Classical Heisenberg spins on the chain, with J₁, J₃, J₄ and J₅

The infinite chain has a site at every integer x, and R is the distance between two sites. Each site has a classical unit vector S in three dimensions, and H = Σ J Sᵢ·Sⱼ, counting each pair once, with couplings labelled by symmetry class.

class | R² | example | pairs per site
1 | 1 | 0 to 1 | 1
3 | 9 | 0 to 3 | 1
4 | 16 | −3 to 1 | 1
5 | 25 | −4 to 1 | 1

Bound the ground-state energy per site, E₀, for (J₁, J₃, J₄, J₅) = (−10, 3, −8, −10), (5, −3, −1, 1), (−6, 6, −2, −3) and (−20, 1, −1, 1).

Decimal bounds are rounded outwards (lower ones down, upper ones up). The field that saturates the spins is rounded up, and gaps come from the printed bounds.

The Luttinger–Tisza method relaxes |S| = 1 on every site to ⟨|S|²⟩ = 1 on average. The energy is then a quadratic form in Fourier modes, so E₀ ≥ min λ(k), where λ is Λ = ½ Σ J e^(ik·r), summed over the separations r. Here k·r = ux.
Λ = J₁ cos u + J₃ cos 3u + J₄ cos 4u + J₅ cos 5u

Symmetric points of the zone give:
k₁ = 0°: J₁ + J₃ + J₄ + J₅
k₂ = 180°: J₄ − J₁ − J₃ − J₅

For (−10, 3, −8, −10), in terms of each class's mean C = ⟨Sᵢ·Sⱼ⟩, the energy per site is E = −10C₁ + 3C₃ − 8C₄ − 10C₅ ≥ −31. A squared sum of the spins a, b, c, … of a cluster is never negative, and averaging it over the cluster's symmetry images constrains these means. Brackets give the classes of its pairs. Elaborate squares can do better than simple ones, but are listed only where they match the best bound from λ.
On the straight row a at −3, b at 0, c at 1 [bc in class 1; ab in 3; ac in 4], ⟨|a + b − 2c|²⟩ = 6 − 4C₁ + 2C₃ − 4C₄, so L₁ = 3 − 2C₁ + C₃ − 2C₄ ≥ 0. So E + 25 = 3L₁ + 4(1 − C₁) + 2(1 − C₄) + 10(1 − C₅) ≥ 0.
In floating point, λ = −25, 9 at the symmetric points. The least found is −25, at k₁.
Collinear spins at azimuth k·r on the site at r, with k = 0°, all at polar angle 90° (as whenever none is given), have C = (1, 1, 1, 1) and E = −25. So E₀ = −25. Relative to the size of the upper bound, the gaps were 24% (bonds) and 0 (squares).

For (5, −3, −1, 1), E = 5C₁ − 3C₃ − C₄ + C₅ ≥ −10.
On the straight row a at −2, b at 0, c at 1, d at 2 [bc, cd in 1; ab, bd in a further class 2, with R² = 4; ac in 3; ad in 4], L₂ = ⟨|b + 2c + d − a|²⟩ = 7 + 8C₁ − 4C₃ − 2C₄ ≥ 0.
On the straight row −4, 0, 1 [bc in 1; ab in 4; ac in 5], L₃ = ⟨|a + b + c|²⟩ = 3 + 2C₁ + 2C₄ + 2C₅ ≥ 0. So E + 59/10 = (3/5)L₂ + (1/10)L₃ + (3/5)(1 − C₃) + (4/5)(1 + C₅) ≥ 0.
Here λ = 2, −4 at the symmetric points. Along k = q, with t = cos q, λ = 16t⁵ − 8t⁴ − 32t³ + 8t² + 19t − 1, which is least at t = −0.4237. The least found is −5.6564, at k = 115.1°. A grid of N steps along each reciprocal period misses at most B(2π/N)²/8, where B sums bounds on Λ's second derivatives in those phases. With B = 73, the grids N = 8, 64, 8192 (refined only where needed, in interval arithmetic) have the least λ = −4, −5.6089, −5.6564, and so prove E₀ ≥ −9.7, −5.697, −5.6565.
Coplanar spins with k = 115.1° have C = (−0.424199, 0.967268, −0.180519, −0.814116) and E ≤ −5.6563. So −5.6565 ≤ E₀ ≤ −5.6563. The gaps were 77% (bonds), 4.3% (squares) and 0.0035% (Luttinger–Tisza, all from the grid and rounding). The lower bound used only ⟨|S|²⟩ = 1, so it holds for every mode. The uniform mode has eigenvalue 2, so at magnetization M, E ≥ −5.6565 + 7.6565M², and a field h ≥ 15.32, which adds −hM, saturates the spins.

For (−6, 6, −2, −3), E = −6C₁ + 6C₃ − 2C₄ − 3C₅ ≥ −17.
On the sites of L₂, L₄ = ⟨|a − b + 2c − d|²⟩ = 7 − 8C₁ + 4C₃ − 2C₄ ≥ 0.
On the sites of L₁, L₅ = ⟨|a + b − c|²⟩ = 3 − 2C₁ + 2C₃ − 2C₄ ≥ 0. So E + 34/3 = (2/3)L₄ + (1/3)L₅ + (8/3)(1 + C₃) + 3(1 − C₅) ≥ 0.
Here λ = −5, 1 at the symmetric points. Along k = q, with t = cos q, λ = −48t⁵ − 16t⁴ + 84t³ + 16t² − 39t − 2, which is least at t = 0.3728. The least found is −10.6180, at k = 68.1°. With B = 167, the grids N = 8, 64, 8192 have the least λ = −5, −10.6110, −10.6180, and so prove E₀ ≥ −17.9, −10.82, −10.6181.
Coplanar spins with k = 68.1° have C = (0.3730, −0.9114, 0.0419, 0.9426) and E ≤ −10.6180. So −10.6181 ≤ E₀ ≤ −10.6180. The gaps were 60% (bonds), 6.7% (squares) and 0.00094% (Luttinger–Tisza, all from the grid and rounding).

For (−20, 1, −1, 1), E = −20C₁ + C₃ − C₄ + C₅ ≥ −23.
On the sites of L₁, ⟨|3b − a − 2c|²⟩ = 14 − 12C₁ − 6C₃ + 4C₄, so L₆ = 7 − 6C₁ − 3C₃ + 2C₄ ≥ 0.
On the straight row a at −1, b at 0, c at 3, d at 4 [ab, cd in 1; bc in 3; ac, bd in 4; ad in 5], ⟨|b + c − a − d|²⟩ = 4 − 4C₁ + 2C₃ − 4C₄ + 2C₅, so L₇ = 2 − 2C₁ + C₃ − 2C₄ + C₅ ≥ 0.
On the sites of L₂, ⟨|a − 3b + 3c − d|²⟩ = 20 − 24C₁ + 6C₃ − 2C₄, so L₈ = 10 − 12C₁ + 3C₃ − C₄ ≥ 0. So E + 19 = L₆ + L₇ + L₈ ≥ 0.
Here λ = −19, 17 at the symmetric points. The least found is −19, at k₁.
Collinear spins with k = 0° have C = (1, 1, 1, 1) and E = −19. So E₀ = −19. The gaps were 21% (bonds) and 0 (squares).